Glauber dynamics of the three-state Potts model on the sawtooth chain

Every site of the sawtooth chain (each base site has 2 base bonds and 2 slanted bonds; each tip site has 2 slanted bonds) has a colour a, b or c. A configuration's weight has a factor 4 per base bond with equal colours and 10/9 per slanted bond with equal colours. At rate 1 each site is redrawn given the rest. Bound the generator's least nonzero decay rate Δ, for all large periodic systems whose length is a multiple of 6 cells.

All bounds and ranges are rounded outwards (lower limits down, upper ones up). The percentage width comes from the printed bounds.

Dobrushin's bound. A one-site difference between two coupled copies heals at rate 1. It spreads to a neighbour no faster than its influence, the total variation by which it changes that neighbour's law. So Δ ≥ 1 − Σ influence. Throughout, outside neighbours are treated as independent, even if shared or adjacent, which only adds cases. A site's law, as one neighbour (the partner) changes, with one row for each value of its odds, up to symmetry:
other neighbours | odds a:b:c without the partner | odds if the partner is a, b, c | influence (decimals rounded up)
base site, base bond:
base a, slanted bc | 18:5:5 | 72:5:5, 18:20:5, 18:5:20 | 810/1763
base a, slanted bb | 324:100:81 | 1296:100:81, 324:400:81, 81:25:81 | 0.4750
base a, slanted ab | 40:10:9 | 160:10:9, 40:40:9, 20:5:18 | 0.4445
base a, slanted aa | 400:81:81 | 1600:81:81, 400:324:81, 400:81:324 | 0.4112
base site, slanted bond:
base ab, slanted c | 18:18:5 | 20:18:5, 18:20:5, 81:81:25 | 2/43
base ab, slanted a | 40:36:9 | 400:324:81, 40:40:9, 20:18:5 | 680/14329
base aa, slanted b | 144:10:9 | 160:10:9, 1296:100:81, 72:5:5 | 0.0165
base aa, slanted a | 160:9:9 | 1600:81:81, 160:10:9, 160:9:10 | 0.0143
tip site, slanted bond:
slanted a | 10:9:9 | 100:81:81, 10:10:9, 10:9:10 | 140/3799
With the largest influences rounded up, weighting base and tip sites 10:1 multiplies each term by the neighbour's weight over the site's, and 1 − max(2·0.475 + (1/5)·0.0369, 20·0.0475) gives Δ ≥ 0.0426.

Pairs. Minus the generator is a sum H of projectors hₓ = 1 − (conditional average over site x), which commute unless adjacent, so H² ≥ H + Σ{h,h′} over bonds. Also {h,h′} ≥ −c(th + h′/t) for any t > 0, with c the two sites' maximal correlation given the rest. The largest distinct values:
bond | their odds without each other | joint weights | c²
base | 324:100:81, 324:100:81 | [[104976,8100,6561], [8100,10000,2025], [6561,2025,6561]] | 0.2156
base | 324:100:81, 18:5:5 | [[23328,1620,1620], [1800,2000,500], [1458,405,1620]] | 0.2121
base | 324:100:81, 324:81:100 | [[419904,26244,32400], [32400,32400,10000], [26244,6561,32400]] | 0.2106
base | 18:5:5, 18:5:5 | [[1296,90,90], [90,100,25], [90,25,100]] | 0.2111
slanted | 40:36:9, 10:9:9 | [[4000,3240,3240], [3240,3240,2916], [810,729,810]] | 0.00171
slanted | 40:36:9, 9:10:9 | [[400,400,360], [324,400,324], [81,90,90]] | 0.00171
slanted | 40:36:9, 9:9:10 | [[400,360,400], [324,360,360], [81,81,100]] | 0.00163
slanted | 18:18:5, 10:9:9 | [[200,162,162], [180,180,162], [50,45,50]] | 0.00169
So c ≤ 0.4644 on base bonds and 0.0414 on slanted bonds. Then weighting base and tip sites 11:1 multiplies each term by the neighbour's weight over the site's, and 1 − max(2·0.4644 + (2/11)·0.0414, 22·0.0414) gives Δ ≥ 0.0636.

Clusters. A semidefinite program shares the products in H² among the bonds and the connected sets of k sites, so that each set's Σb{h,h′} + Σah is ≥ 0 for every boundary. Then Δ ≥ 1 − Σa, summed over the sets that contain a site.
k | shapes | boundary cases | Δ ≥ (each a constant) | Δ ≥ (each a depends on the neighbours) | unknowns in the latter | seconds
2 | 2 | 225 | 0.0640 | 0.104 | 117 | 0.3
3 | 4 | 1818 | 0.109 | 0.133 | 492 | 42
Without the positive products of non-neighbours, k = 3 gives 0.131.

Upper bound. Δ ≤ ⟨H²⟩/⟨H⟩ for any test function. Take Σεₓuₓ, with u = 1, 0, 0 on a, b, c and ε of one sign, of size 4:1 on base and tip sites. With dₓ = hₓuₓ, the ratio is 1 + 2Σ_bonds Re(ε*ε′)⟨dd′⟩/Σ_sites |ε|²⟨d²⟩. Each average lies between its extremes over all boundary conditions of a surrounding patch:
patch | ⟨d²⟩ base | ⟨d²⟩ tip | ⟨dd′⟩ base | ⟨dd′⟩ slanted | Δ ≤
7 sites (0.04 s) | 0.106 to 0.159 | 0.218 to 0.228 | −0.0607 to −0.0409 | −0.00567 to −0.00382 | 0.506
10 sites (0.1 s) | 0.12 to 0.144 | 0.219 to 0.225 | −0.0589 to −0.0467 | −0.00518 to −0.00432 | 0.382
12 sites (0.3 s) | 0.124 to 0.141 | 0.22 to 0.224 | −0.0577 to −0.0484 | −0.0051 to −0.00447 | 0.347
Per cell, the last is 1 + (−32·0.0484 − 16·0.00447)/(16·0.141 + 0.224). So 0.133 ≤ Δ ≤ 0.347, a width of 62% of the upper bound.